Lattice gas on a chain with the infinite-range repulsion 216/r³, altered at short range

Each site of an infinite chain holds at most one classical particle, and every pair at distance r costs V(r) = 216/r³, except that V(1) = 27 and V(2) = 216. Bound the least energy per site, E₀, over all configurations of density θ = 4/9, 1/2, 5/9 or 3/4.

Bounds, including those on the terms of a sum, are rounded outwards (lower ones down, upper ones up). Gaps come from the printed bounds.

Number the particles along the chain. The distance from one to its k-th successor is an integer with mean k/θ. If a potential U is convex, Jensen's inequality says that it costs least when that distance takes only the two nearest integers. Summing over k gives Hubbard's lower bound.

Here V = 27, 216, 8, 27/8, 1.728, 1, … is not convex, as its second difference is −397 at r = 2. The greatest convex U below V differs from it in U(2) = 35/2.

Another bound treats distances below R exactly, by a linear program over the frequencies of R-site windows. The positive tail can be dropped, or kept as a convex potential by extending it linearly inwards. For R = 3 the extension is 69/4 and 101/8 at r = 1 and 2, which leaves 39/4 and 1627/8 for the windows. Hubbard's bound on the convex part is then added to theirs.

At θ = 4/9, k = 1 to 4 cost at least (3U(2) + U(3))/4 = 15.125, (U(4) + U(5))/2 = 2.5515, (U(6) + 3U(7))/4 ≥ 0.72230 and U(9) ≥ 0.29629 per particle. Each further 4 in k adds 9 to the distances, and all those terms add at least 0.46504. The sum, times θ, gives E₀ ≥ 8.5156. The most even pattern, 101010100 repeated, has E ≤ 74.6823. Repeating 110011001001100100 does better, with E ≤ 8.6498. So Hubbard's bound leaves a gap of 1.6% of that energy. The table gives the lower bounds from windows, with their gaps.

R | tail dropped | tail kept
3 | 4.5000 (48%) | 8.5156 (1.6%)
6 | 7.9432 (8.2%) | 8.6376 (0.14%)
8 | 8.2992 (4.1%) | 8.6376 (0.14%)
10 | 8.3929 (3.0%) | 8.6476 (0.025%)

So 8.6476 ≤ E₀ ≤ 8.6498.

At θ = 1/2, k = 1 costs at least U(2) = 17.5 per particle. Each further step in k adds 2 to the distances, and all those terms add at least 5.455. The sum, times θ, gives E₀ ≥ 11.477. The most even pattern, 10 repeated, has E ≤ 110.728. Repeating 1100 does better, with E ≤ 11.576. So Hubbard's bound leaves a gap of 0.86%.

R | tail dropped | tail kept
3 | 6.750 (42%) | 11.477 (0.86%)
6 | 10.869 (6.1%) | 11.567 (0.078%)
8 | 11.026 (4.8%) | 11.567 (0.078%)
10 | 11.311 (2.3%) | 11.573 (0.026%)

So 11.573 ≤ E₀ ≤ 11.576.

At θ = 5/9, k = 1 to 5 cost at least (U(1) + 4U(2))/5 = 19.4, (2U(3) + 3U(4))/5 = 5.225, (3U(5) + 2U(6))/5 = 1.4368, (4U(7) + U(8))/5 ≥ 0.5881 and U(9) ≥ 0.2962 per particle. Each further 5 in k adds 9 to the distances, and all those terms add at least 0.6107. The sum, times θ, gives E₀ ≥ 15.309. The most even pattern, 110101010 repeated, has E ≤ 103.532. Repeating 110110011011001100 does better, with E ≤ 37.500. So Hubbard's bound leaves a gap of 59%.

R | tail dropped | tail kept
3 | 31.500 (16%) | 37.364 (0.36%)
6 | 36.399 (2.9%) | 37.486 (0.037%)
8 | 36.936 (1.5%) | 37.486 (0.037%)
10 | 37.109 (1.0%) | 37.497 (0.0080%)

So 37.497 ≤ E₀ ≤ 37.500.

At θ = 3/4, k = 1 to 3 cost at least (2U(1) + U(2))/3 ≥ 23.833, (U(2) + 2U(3))/3 ≥ 11.166 and U(4) = 3.375 per particle. Each further 3 in k adds 4 to the distances, and all those terms add at least 3.740. The sum, times θ, gives E₀ ≥ 31.58. The most even pattern, 1110 repeated, has E ≤ 130.84. No period of up to 18 sites does better. So Hubbard's bound leaves a gap of 76%.

R | tail dropped | tail kept
3 | 121.50 (7.1%) | 130.83 (0.0076%)
6 | 128.89 (1.5%) | 130.83 (0.0076%)
8 | 129.71 (0.86%) | 130.83 (0.0076%)
10 | 130.17 (0.51%) | 130.83 (0.0076%)

So 130.83 ≤ E₀ ≤ 130.84, which meet to within rounding.

The linear programs took 0.6 s.